Temple's inequality for a well between two plateaus

A particle on the line has H = −d²/dx² + V with V = −2 tanh⁴x + 9 tanh³x + 20 tanh²x (ħ²/2m = 1). E₀ is its lowest energy. Enclose E₀ from the mean and variance of H in simple states, with a proved bound on the next level.

Bounds are rounded outwards (lower ones down, upper ones up), ρ is rounded down, and energy variances are rounded up. Gaps and percentages come from the rounded numbers as printed.

Put t = tanh x ∈ (−1, 1), so that t′ = 1 − t² and V = −2t⁴ + 9t³ + 20t², which tends to 9 on the left and 27 on the right.

Let E₁ be the bottom of the rest of the spectrum. The Rosen–Morse potential V₀ = 12t² + 3t has levels eₙ = 12 − (3 − n)² − (9/4)/(3 − n)² while 3 − n > √6/2, and a continuum from 9. Since
  V − V₀ + 1/3 = −2t⁴ + 9t³ + 8t² − 3t + 1/3 = (t − 1/6)²(t + 1)(31/3 − 2t) + (1/2)(t + 23/108)² + 551/23328 ≥ 0
min–max gives E₁ ≥ 119/16 − 1/3 = 341/48.

If E₁ ≥ ρ, then (H − E₀)(H − ρ) ≥ 0, so a state of mean energy η < ρ and variance σ² gives Temple's bounds η − σ²/(ρ − η) ≤ E₀ ≤ η. Take ρ = 7.

For ψ = (1 + 2t/3)φ with φ = e^(−x) (sech x)^(7/2), (H − 4)ψ = (−4t⁵/3 + 4t⁴ + 35t³/6 − 7t²/4 − 2t − 1/6)φ. Averaging over the normalized φ², (n + 7)⟨tⁿ⁺¹⟩ = n⟨tⁿ⁻¹⟩ − 2⟨tⁿ⟩, so ⟨t⟩ = −2/7, ⟨t²⟩ = 11/56, ⟨t³⟩ = −3/28, ⟨t⁴⟩ = 9/112, ⟨t⁵⟩ = −3/56, ⟨t⁶⟩ = 19/448, ⟨t⁷⟩ = −1/32, ⟨t⁸⟩ = 23/896, ⟨t⁹⟩ = −9/448 and ⟨t¹⁰⟩ = 243/14336. Then
  ‖ψ‖² = ⟨4t²/9 + 4t/3 + 1⟩ = 11/126 − 8/21 + 1 = 89/126
  (ψ, (H − 4)ψ) = ⟨−8t⁶/9 + 4t⁵/3 + 71t⁴/9 + 14t³/3 − 37t²/12 − 19t/9 − 1/6⟩ = −19/504 − 1/14 + 71/112 − 1/2 − 407/672 + 38/63 − 1/6 = −97/672
  ‖(H − 4)ψ‖² = ⟨16t¹⁰/9 − 32t⁹/3 + 4t⁸/9 + 154t⁷/3 + 913t⁶/36 − 1295t⁵/36 − 1037t⁴/48 + 91t³/18 + 55t²/12 + 2t/3 + 1/36⟩ = 27/896 + 3/14 + 23/2016 − 77/48 + 17347/16128 + 185/96 − 3111/1792 − 13/24 + 605/672 − 4/21 + 1/36 = 307/2688
so η = 4 + (−97/672)/(89/126) = 5405/1424 and σ² = (307/2688)/(89/126) − (291/1424)² < 0.12. Thus E₀ ≥ 5405/1424 − 0.12/(7 − 5405/1424) > 3.758.

So 3.758 ≤ E₀ ≤ 3.796, a gap of 1.0% of the zero-point energy. Numerically (uncertified) E₀ ≈ 3.7872. On the same scale the lower bound misses it by 0.77%, and the upper by 0.23%. By Eckart's inequality this state has a squared overlap of at least (ρ − η)/(ρ − E₀) ≥ (4563/1424)/(7 − 3.758) ≥ 0.988 with the true one.